Stretching zero-point energy of FAlCl

Consider the 2 bonds of FAlCl, leaving out all other motion: 1 is Al–F (1.654 Å, a = 1.88 Å⁻¹); 2 is Al–Cl (2.114 Å, a = 1.51 Å⁻¹). With Δrᵢ a bond's extension and aᵢ its Morse parameter, let xᵢ = aᵢΔrᵢ ∈ ℝ, pᵢ = −i∂/∂xᵢ and yᵢ = 1 − exp(−xᵢ). Wilson's kinetic matrix and B3LYP/def2-TZVPP force constants, rounded and without couplings under 0.4%, give symmetric matrices g and f. In cm⁻¹, H = p·gp + y·fy, with

p·gp = 5.34p₁² + 2.52p₂² − 1.7p₁p₂,
y·fy = 31200y₁² + 25200y₂² + 1800y₁y₂.

Bound its lowest eigenvalue E. All claims are about this model, not about experiment.

Bounds, including any figure marked "at least" or "at most", are rounded outwards (lower ones down, upper ones up); within lower bounds, ε and d·η/2 are rounded up, and the bonds' energies down. The percentages below come from the printed numbers.

Uncoupled, each bond would be a Morse oscillator with energy √(gᵢᵢfᵢᵢ) − gᵢᵢ/4, in all 406.841 + 251.370 = 658.211. Since |2gᵢⱼpᵢpⱼ| ≤ ε(gᵢᵢpᵢ² + gⱼⱼpⱼ²) for ε = |gᵢⱼ|/√(gᵢᵢgⱼⱼ), and likewise for f, paying for the cross terms leaves the shares (0.768, 0.768) of the gᵢᵢ and (0.967, 0.967) of the fᵢᵢ. So E ≥ 350.73 + 216.68 = 567.41, and with one quantum in bond 2 the next level is at least 997.87.

Completing a square with any vector field F(x) gives p·gp ≥ div F − F·g⁻¹F. Take F = N(y − η) for a matrix N with diagonal d, so that div F = Σdᵢ(1 − yᵢ), and put η = f⁻¹d/2. What remains is a quadratic form, and

E ≥ tr N − d·η/2 whenever f − Nᵀg⁻¹N ⪰ 0.

For N = diag(372.1, 217.6) that matrix has the pivots 3800, 5.05, and E ≥ 589.7 − 1.54. The choice N = √(gf) makes the matrix vanish. Its trace is half the sum of the harmonic frequencies 485.7, 823.7, which before their rounding is at least 654.676. It has d = (406.08, 248.59) and η = (0.00637, 0.00470), whose unrounded values give d·η/2 ≤ 1.879. A rounded version that passes the test exactly is N = [406.08, −25.38; −37.04, 248.59], which gives 652.791.

From above, take the product of exp(−bᵢ(1 − mᵢ)xᵢ + bᵢyᵢ), with b = (76.44, 100) and means ⟨y⟩ = m = (0.0064, 0.00477). Its energy is 328.19 (kinetic) + 328.17 (variances) + 1.91 (m·fm). Ritz's method multiplies it by polynomials in y. Each distance below is to the best opposite bound, 652.80831 or 652.80856, relative to the anharmonic correction 1.879.

method | bound | distance | time
N diagonal | ≥ 588.16 | 3440% | 20 ms
N full (4 entries) | ≥ 652.797 | 0.62% | 1 ms
degree 0 (1 function) | ≤ 658.3 | 292% | 10 ms
degree 2 (6 functions) | ≤ 652.878 | 3.7% | 10 ms
degree 4 (15 functions) | ≤ 652.8099 | 0.085% | 20 ms
degree 6 (28 functions) | ≤ 652.80856 | 0.013% | 20 ms

Temple's inequality, with the variance 0.08014 at degree 6 and the next level's bound 997.87, gives E ≥ 652.80831. That beats the full N. So 652.80831 ≤ E ≤ 652.80856 for FAlCl, and the uncoupled value is too high by at least 5.4.

Relative to the diagonal, bonds 1 and 2 are coupled by −0.232 in g and 0.032 in f, and their y's have correlation −0.129 in the Ritz state. Ignoring it costs at most 65 from below (N diagonal) and at most 5.5 from above (a product).

Gaps and ratios use the printed bounds unless stated. Intermediate decimals and uncertified values are each rounded from full precision. The final lower bound is from Temple's inequality. The rounded N that is printed proves less.